Random springs in a harmonic ideal hexagonal close-packed lattice: the zero-point energy

Atoms of mass 1 on an infinite ideal hexagonal close-packed lattice move in three dimensions. A spring along the unit vector d costs ½K(d·(x_i − x_j))², with K = 1 to first neighbours (6 springs per atom). Independently, with probability 1/2, each spring has its stiffness multiplied by 1/9.
Bound the quantum ground-state energy per atom, e, with ħ = 1.

Bounds and ranges, including those in percent, are rounded outwards (lower ends down, upper ends up). Gaps and other percentages come from the printed bounds.

Let ξ = 1 or 1/9 be the factor on a spring's stiffness, so that ξ_k = ⟨ξᵏ⟩ = 5/9, 41/81, 365/729, 3281/6561. With D the force-constant matrix in mass-weighted coordinates, e = ½ tr √D per atom. This is 2.8924 to 2.8930 if every ξ = 1, and 0.9641 to 0.9644 if every ξ = 1/9. It is jointly concave in the ξ's and, as a trace norm, jointly convex in their square roots. By Jensen's inequality, the uniform crystal with ξ = 5/9 gives e ≤ 2.157, and that with ξ = 4/9 = ⟨√ξ⟩² gives e ≥ 1.928. The latter is also the energy of two pure domains, up to rounding.

At most μ₀ = 3 modes per atom can have ω > 0. The moments μ_k = tr Dᵏ per atom are sums over closed walks on the springs. Staying on one has the weight K(1/m_i + 1/m_j), and stepping to another at the same atom ±K/m times the cosine of their angle. Using one spring j times brings a factor ξ_j:
μ₁ = 12ξ₁ = 20/3
μ₂ = 24ξ₂ + 36ξ₁² = 628/27
μ₃ = 48ξ₃ + 216ξ₁ξ₂ + 78ξ₁³ = 2650/27
μ₄ = 96ξ₄ + 576ξ₁ξ₃ + (2746/9)ξ₂² + (9196/9)ξ₁²ξ₂ + (1967/18)ξ₁⁴ ≈ 456.4378

Now 2e sums ω over the modes, and μ_k sums ω²ᵏ. By Hölder's inequality, e ≤ ½√(μ₀μ₁) ≤ 2.2361 and e ≥ ½√(μ₁³/μ₂) ≥ 1.7845. Polynomials that are nonnegative for ω ≥ 0 and have no odd power beyond ω, summed over the modes, do better:
(ω − 1)²(ω − 2)²(ω² + 6ω + 11) = ω⁶ − 12ω⁴ + 75ω² − 108ω + 44 ≥ 0, so 216e ≤ 44μ₀ + 75μ₁ − 12μ₂ + μ₃, or e ≤ 2.0882.
ω(ω − 1.5)²(ω − 2)²(244ω³ + 1708ω² + 4309ω + 4116) = 244ω⁸ − 3194ω⁶ + 16155.25ω⁴ − 47655ω² + 37044ω ≥ 0, so 74088e ≥ 47655μ₁ − 16155.25μ₂ + 3194μ₃ − 244μ₄, or e ≥ 1.9443.

Such polynomials with n double roots need the moments up to μ_2n, and the best roots are Gauss nodes. The moments are exact, from an expansion in the fluctuations of ξ with the listed number of terms.
n | μ_2n/μ_(2n−1) | terms | e ≥ | e ≤ | gap/upper bound | seconds from n − 1 to n
2 | 4.65 | 7812 | 1.965 | 2.086 | 5.8% | 0.03
3 | 5.14 | 170028 | 2.018 | 2.064 | 2.2% | 0.5
4 | 5.41 | 3537604 | 2.0387 | 2.0587 | 0.97% | 16
In all, 2.0387 ≤ e ≤ 2.0587.

The random mixture lies 5.7% to 6.8% above two pure domains. At other probabilities, with n = 3:
probability | μ₁ | μ₂ | e ≥ | e ≤ | excess over domains
0.1 | 164/15 | 34772/675 | 2.7282 | 2.7467 | 1.0% to 1.8%
0.25 | 28/3 | 1076/27 | 2.4813 | 2.5082 | 2.9% to 4.1%
0.75 | 4 | 92/9 | 1.496 | 1.551 | 3.4% to 7.3%
0.9 | 2.4 | 308/75 | 1.168 | 1.211 | 0.9% to 4.7%